⁴⁹Ca in the f7/2–p3/2–p1/2–f5/2 shell model with a quadrupole force, spin 7/2

⁴⁹Ca is modelled as nine neutrons outside an inert ⁴⁰Ca core, in the finite basis of the orbits 0f7/2, 1p3/2, 1p1/2 and 0f5/2 at ε = 0, 2.1, 4 and 6.5 MeV. They interact only through the force −0.06 MeV·(r₁r₂/b²)² P₂(cos θ₁₂) between distinct nucleons, for oscillator orbitals of length b. Bound E, the lowest of the 2,215 levels with spin I = 7/2.

Bounds are rounded outwards (lower ones down, upper ones up). Gaps come from the printed numbers.

Some diagonal elements of the interaction V, in MeV:
f7/2–f7/2, J = 0, 2, 4, 6: −0.289, −0.135, 0.096, 0.096
f7/2–p3/2, J = 2…5: −0.180, 0.089, 0.058, 0.135
f7/2–p1/2, J = 3, 4: 0, 0
p3/2–p3/2, J = 0, 2: −0.243, 0.146
p3/2–p1/2, J = 1, 2: 0.243, 0.049
p1/2–p1/2, J = 0: 0
Between J = 0 pairs in f7/2, p3/2, p1/2, f5/2, V ≈ [−0.289, −0.305, 0, −0.040; −0.305, −0.243, −0.344, −0.059; 0, −0.344, 0, −0.291; −0.040, −0.059, −0.291, −0.278].

Average over all determinants of (f7/2)⁸ (p3/2)¹. Pair counts times means of the unrounded V are 28·0.0413 for f7/2–f7/2 and 8·0.0540 for f7/2–p3/2. With Σε = 2.1, this centroid, taken without regard to spin, is 3.69.

H is the sum over 36 pairs of V + (ε₁ + ε₂)/8, whose lowest eigenvalues are at least −0.441 (J = 0), −0.289 (J = 2), −0.111 (J = 4) and −0.006 (J = 2). So E ≥ 36·(−0.441) ≥ −15.88. By Sasaki's bound one pair state holds at most (9 − 1)/2 = 4 pairs, so filling the multiplets gives E ≥ 4·(−0.441) + 20·(−0.289) + 12·(−0.111) ≥ −8.88.

Minimizing ⟨H⟩ over two-body density matrices that obey necessary conditions gives a lower bound. Coupled to good angular momentum, the matrix has 94 entries, with ⟨I²⟩ = 63/4 (which fixes the spin only on average). D, Q and G require ⟨O†O⟩ ≥ 0 for O = aa, a†a† and a†a, and T1 and T2 require ⟨O†O + OO†⟩ ≥ 0 for a†a†a† and a†a†a, in blocks labelled by the rank of O. Where a row's optimum clearly violates a block not yet imposed, one is named.
conditions | blocks, largest size | E ≥ | gap | violated eigenvalue | time
D | 7, 8 | −4.48 | 1328% | G(3): −4.0 | 20 ms
DQ | 14, 8 | 2.97 | 328% | G(1): −0.56 | 30 ms
DG | 15, 13 | 3.93 | 199% | Q(0): −0.076 | 60 ms
DQG | 22, 13 | 4.21 | 161% | T2(1/2): −0.028 | 70 ms
+T1 | 31, 28 | 4.33 | 145% | T2(1/2): −0.028 | 0.2 s
+T2 | 41, 89 | 4.38 | 138% | – | 2 s
From above, diagonalization (11,427 states, 0.8 s) gives 5.41. So 4.38 ≤ E ≤ 5.41 MeV, with the lower bound from the +T2 row, whose own certificate isn't printed. Gaps to that upper bound are shares of 0.745 MeV, the depth of V's lowest eigenvalue.

In the trial state, the DQG certificate's squares make up its gap of 1.20 MeV (G 54%, Q 44%, D 2%). Of its 8 G blocks, these matter most. Listed, from unrounded values, are the lowest eigenvalue at the DQ optimum, the MeV lost if the block is dropped, its squares' value in the trial state, and the main transitions in its leading square.
block | eigenvalue | loss | value | transitions
(2) | −0.42 | 0.35 | 0.16 | 81% f5/2→f7/2, 9% f5/2→p3/2
(3) | −0.43 | 0.13 | 0.46 | 41% f7/2→f7/2, 26% p3/2→f7/2, 13% p1/2→f7/2
(1) | −0.56 | 0.12 | 0.02 | 66% f5/2→f7/2, 32% f5/2→p3/2

The orbits' occupations (uncertified), and the number of pairs in the fullest J = 0 state:
optimum | f7/2 | p3/2 | p1/2 | f5/2 | pairs
DQ | 6.93 | 1.57 | 0.27 | 0.24 | 0.84
DQG | 7.70 | 1.20 | 0.04 | 0.05 | 0.93
+T1 | 7.62 | 1.29 | 0.08 | 0.01 | 0.91
+T2 | 7.60 | 1.36 | 0.03 | 0.01 | 0.90
diagonalization | 6.98 | 1.96 | 0.05 | 0.01 | 0.87

The lowest level of each of these spins, with the same H, has these two lower bounds and upper bound:
I | DQG | +T2 | E ≤
1/2 | 3.60 | 3.89 | 5.05
3/2 | 3.55 | 3.57 | 3.59
5/2 | 3.80 | 3.89 | 5.61
7/2 | 4.21 | 4.38 | 5.41
9/2 | 4.75 | 5.02 | 5.91
11/2 | 5.42 | 5.82 | 5.99
13/2 | 6.21 | 6.78 | 8.15
Above the I = 3/2 level, I = 1/2 lies at 0.30 to 1.48, I = 7/2 lies at 0.79 to 1.84 and I = 5/2 lies at 0.30 to 2.04 MeV, and I = 9/2, 11/2 and 13/2 lie above it too. A mixture of the I = 3/2 and 11/2 trial states has the same ⟨I²⟩ as I = 7/2 and an energy of at most 4.49, so no further positivity condition could lift that spin's bound above that energy.